The best order of 4 unequal inverse-square repellers in a linear harmonic trap

4 classical particles move on the x axis: 2 of kind A (charge q = 1, trap energy 0.5x²) and 2 of kind B (charge q = 1, trap energy 0.5x² − 0.2x). A pair at distance r adds qq′/r². Find the order in the ground state, and enclose its energy E₀.

Bounds, including the cost of other orders, are rounded outwards (lower ones down, upper ones up), and the closest rival's energy down and its slack up. Percentages come from the printed bounds.

In a fixed order each pair energy is convex in x′ − x, so it lies above its tangent at trial positions, a constant force 2qq′/r³. The particles then decouple. With G the net force on one from the others and the linear term, minimizing kx²/2 − Gx, where k = q, gives E ≥ E_trial − Σ (kx − G)²/(2k) for that whole order. Take AABB at −1.58, −0.44, 0.64, 1.78. For each later particle, a row gives the distance, the pair energy and the force on that particle.
A₁ | 1.14, 0.76947, 1.35 | 2.22, 0.20291, 0.183 | 3.36, 0.08858, 0.053
A₂ | 1.08, 0.85734, 1.588 | 2.22, 0.20291, 0.183
B₃ | 1.14, 0.76947, 1.35
particle | G | kx | slack
A₁ | −1.586 | −1.58 | 1.8×10⁻⁵
A₂ | −0.421 | −0.44 | 0.00018
B₃ | 0.621 | 0.64 | 0.00018
B₄ | 1.786 | 1.78 | 1.8×10⁻⁵
The rows' pair energies sum to 1.06096 + 1.06025 + 0.76947, and the trap adds 2.65000. The minimum for AABB is therefore in [5.5402, 5.5407].

trial for AABB | lower | upper | gap/E₀
equal spacing 1.1 from −1.55, matched to the equilibrium | 5.44 | 5.55 | 2.0%
equilibrium rounded to 0.1 | 5.12 | 5.57 | 8.1%
equilibrium rounded to 0.01 | 5.54025 | 5.54067 | 0.0076%
equilibrium rounded to 0.001 | 5.540598 | 5.540637 | 0.00070%

The closest rival, ABAB, taken at −1.57, −0.42, 0.62, 1.77, has the unbalanced forces 0.011, −0.033, 0.033, −0.011, so it can't go below its energy less its slack, 5.752 − 0.002 = 5.75. Certifying all 6 orders at their equilibria, in interval arithmetic, took under 0.01 s.
rank | order | spacings | E, at least
1 | AABB | 1.14, 1.08, 1.14 | 5.540634
2 | ABAB | 1.15, 1.04, 1.15 | 5.752
3 | ABBA | 1.15, 1.05, 1.10 | 5.977
4 | BAAB | 1.10, 1.05, 1.15 | 5.977
5 | BABA | 1.11, 1.05, 1.11 | 6.203
6 | BBAA | 1.11, 1.02, 1.11 | 6.410
The first equilibrium's energy is at most 5.540635. So 5.540634 ≤ E₀ ≤ 5.540635, and the ground state is AABB. Any other order costs at least 0.21 more, about 3.8% of E₀.